Choosing moments to bound the energy of a C₁₄H₁₄ non-Kekulé diradical with one hexagon in the Hubbard model

The molecule is C₁₄H₁₄, with the SMILES [CH2]C(=C)C=CC1=CC(=C)C(=C)C([CH2])=C1. Its 14 carbons, numbered in that order, have one π orbital each, and the 14 bonds are 1–2–3, 4–5–6–7–8–9, 10–11, 12–13, 2–4, 6–14, 8–10, 10–12 and 12–14. The Hamiltonian is H = −t Σ hᵢⱼ + U Σ nᵢ↑nᵢ↓, where hᵢⱼ = Σσ (c†ᵢσ cⱼσ + h.c.) hops along a bond. Here t = 1 and U = 1.5, so energies are in units of t.

E₀ is the lowest energy of this finite lattice model with 14 π electrons. Which of 10 families of constraints raise a lower bound on it most cheaply?

Bounds are rounded outwards (lower ones down, upper ones up). Unless stated otherwise, gaps and percentages come from the printed numbers.

The Hückel levels are ±2.328, ±1.907, ±1.504, ±1.414, ±0.710, ±0.422 and 0 (twice), so 14 free electrons leave an open shell, with two in the two orbitals at 0, at a total of −16.57. With the interaction, the best determinant found, which breaks spin symmetry with |n↑ − n↓| up to 0.65, gives E₀ ≤ −11.7560, and a matrix-product state of bond dimension 200 gives E₀ ≤ −12.2603. Their difference, 0.5043, serves as the correlation energy.

A ground state makes the matrix ⟨A†B⟩ positive semidefinite for A, B in any list of operators, and has ⟨A†(Σnᵢ − 14)⟩ = 0, so the least ⟨H⟩ under these conditions is a lower bound. The first list has 1, cᵢσ, nᵢ, nᵢ↑nᵢ↓, cᵢ↑cᵢ↓, the spins Sᵢ and their adjoints. Averaging over spin rotations, particle–hole conjugation and the four permutations of the atoms that preserve H leaves 245 unknown moments, and the bound is −16.5699, which up to rounding is no better than dropping the interaction. No state has the optimal moments found. They make atom 2 empty, single and double with probabilities p₀ = 0.000, p₁ = 1.000 and p₂ = 0.000, for which Cauchy–Schwarz limits √(⟨h₁₂⟩² + ⟨h₂₃⟩² + ⟨h₂₄⟩²) to √(8p₁)(√p₀ + √p₂) = 0.00, yet they have √(1.290² + 1.290² + 0.810²) = 2.00.

At atom 2 the equations of motion are
  [c₂↑, H] = −c₁↑ − c₃↑ − c₄↑ + 1.5n₂↓c₂↑,
  [n₂↓c₂↑, H] = 1.5n₂↓c₂↑ − (n₂↓c₁↑ − S⁻₂c₁↓ + c†₁↓c₂↑c₂↓) − (n₂↓c₃↑ − S⁻₂c₃↓ + c†₃↓c₂↑c₂↓) − (n₂↓c₄↑ − S⁻₂c₄↓ + c†₄↓c₂↑c₂↓).
They suggest some of these 10 candidates, each taken together with adjoints, spin-rotated images and i ↔ j:
- Hubbard operators: nᵢ↓cᵢ↑ on the 14 atoms
- hops: Σσ c†ᵢσ cⱼσ on the 14 bonds
- spin-flip hops: c†ᵢ↑cⱼ↓ on the 14 bonds
- spin-dressed electrons: Sᶻᵢcⱼ↑ + S⁻ᵢcⱼ↓ on the 14 bonds
- charge-dressed electrons: nᵢcⱼ↑ on the 14 bonds
- spin-3/2 operators: S⁺ᵢcⱼ↓ on the 14 bonds
- spin-dressed Hubbard operators: Sᶻᵢ(nⱼ↓ − ½)cⱼ↑ + S⁻ᵢ(nⱼ↑ − ½)cⱼ↓ on the 14 bonds
- distant spin dressings: Sᶻᵢcₖ↑ + S⁻ᵢcₖ↓ on the 19 pairs i, k two bonds apart
- three-site operators: the spin-½ parts of c†cc, one factor per atom, on the 19 connected triples
- four-site density matrices: ρ ⪰ 0 on the 26 connected sets of four

Each round tries every candidate left. The table gives the share of the remaining gap that it closes, and in brackets the moments that it adds. Of those that close at least 2% and a third of the round's largest share, the best per added moment is kept. A row ends when its family is kept, and too large means over 3500 moments. Nothing tried in round 6 reaches 2%, so we stop there. Figures for sets whose bounds aren't printed use unrounded values.

candidate | round 1 | round 2 | round 3 | round 4 | round 5 | round 6
Hubbard operators | 86% (73)
hops | 40% (179) | 0% (179) | 0% (179) | 0.1% (158) | 0% (158) | 1% (146)
spin-flip hops | 5% (94) | 0% (94) | 3% (94) | 0.4% (94) | 0.2% (94) | 1% (82)
spin-dressed electrons | 0% (174) | 57% (250)
charge-dressed electrons | 56% (174) | 15% (250) | 9% (386) | 6% (548) | 3% (684)
spin-3/2 operators | 0% (110) | 0% (101) | 12% (68) | 0% (43) | 0% (43) | 0% (43)
spin-dressed Hubbard operators | 0% (195) | 16% (250) | 14% (377) | 17% (560)
distant spin dressings | 0% (249) | 49% (352) | 47% (558)
three-site operators | 0% (1366) | 12% (1654) | 36% (2217) | too large | too large | too large
four-site density matrices | too large | too large | too large | too large | too large | too large

round | added | moments | largest block | seconds for the kept set | E₀ ≥ | gap/correlation energy
1 | Hubbard operators | 318 | 20 | 0.2 | −12.8639 | 120%
2 | spin-dressed electrons | 568 | 38 | 0.4 | −12.5223 | 52%
3 | distant spin dressings | 1126 | 59 | 1.7 | −12.3995 | 28%
4 | spin-dressed Hubbard operators | 1686 | 77 | 4.0 | −12.3757 | 23%
5 | charge-dressed electrons | 2370 | 95 | 9.9 | −12.3718 | 22%

The spin-dressed electrons work together with the Hubbard operators: they raise the bound by under 0.001 in round 1, but by 0.3416 in round 2. Once the Hubbard operators are in, the gain from charge-dressed electrons falls from 2.411 to 0.088. Leaving one family out of the final set multiplies its gap by 5.9 (Hubbard operators), 1.58 (spin-dressed electrons), 1.90 (distant spin dressings), 1.18 (spin-dressed Hubbard operators) and 1.03 (charge-dressed electrons).

Here are some uncertified moments of the optima found, beside the symmetry-averaged trial state's. Spin correlations are left out where the energy needn't fix them yet.

moment | round 1 | round 2 | round 5 | trial state
⟨n₁↑n₁↓⟩ | 0.082 | 0.106 | 0.119 | 0.122
⟨n₂↑n₂↓⟩ | 0.192 | 0.197 | 0.203 | 0.204
⟨n₄↑n₄↓⟩ | 0.155 | 0.175 | 0.181 | 0.186
⟨n₅↑n₅↓⟩ | 0.162 | 0.179 | 0.183 | 0.188
⟨n₆↑n₆↓⟩ | 0.183 | 0.196 | 0.205 | 0.207
⟨h₁₂⟩ | 1.231 | 1.210 | 1.220 | 1.229
⟨h₂₄⟩ | 0.845 | 0.862 | 0.827 | 0.803
⟨h₄₅⟩ | 1.496 | 1.528 | 1.552 | 1.575
⟨h₅₆⟩ | 0.902 | 0.892 | 0.866 | 0.845
⟨h₆₇⟩ | 1.133 | 1.145 | 1.157 | 1.162
⟨S₁·S₂⟩ | – | −0.251 | −0.228 | −0.230
⟨S₂·S₄⟩ | – | −0.124 | −0.101 | −0.085
⟨S₄·S₅⟩ | – | −0.346 | −0.349 | −0.345
⟨S₅·S₆⟩ | – | −0.128 | −0.105 | −0.093

The mean occupations per one-electron orbital, each rounded on its own, are:

level | round 1 | round 2 | round 5 | trial state
−2.328 | 1.987 | 1.978 | 1.979 | 1.979
−1.907 | 1.981 | 1.972 | 1.973 | 1.971
−1.504 | 1.970 | 1.968 | 1.971 | 1.967
−1.414 | 1.967 | 1.964 | 1.966 | 1.963
−0.710 | 1.884 | 1.921 | 1.913 | 1.921
−0.422 | 1.748 | 1.840 | 1.847 | 1.861
0.000 | 1.000 | 1.000 | 1.000 | 1.000
0.422 | 0.252 | 0.160 | 0.153 | 0.139
0.710 | 0.116 | 0.079 | 0.086 | 0.079
1.414 | 0.033 | 0.036 | 0.034 | 0.037
1.504 | 0.030 | 0.032 | 0.029 | 0.033
1.907 | 0.019 | 0.028 | 0.027 | 0.029
2.328 | 0.013 | 0.022 | 0.021 | 0.021

With the multipliers checked in interval arithmetic, the families kept give −12.3718 ≤ E₀ ≤ −12.2603. For other values of U, here is the bracket with the first list and Hubbard operators, and the share of it that one more family closes. Families that would need 1800 moments or more in the original model are left out.

U | 1 | 2 | 4 | 8 | 16
E₀ ≤ | −13.175 | −11.104 | −7.680 | −4.410 | −2.299
E₀ ≥ | −13.937 | −11.920 | −9.074 | −5.902 | −3.321
hops | 0% | 0% | 0% | 0% | 0%
spin-flip hops | 0% | 0% | 0% | 0% | 0%
spin-dressed electrons | 28% | 57% | 56% | 57% | 59%
charge-dressed electrons | 7% | 16% | 19% | 20% | 17%
spin-3/2 operators | 0% | 0% | 0% | 0% | 0%
spin-dressed Hubbard operators | 7% | 18% | 26% | 48% | 61%
distant spin dressings | 27% | 45% | 33% | 22% | 11%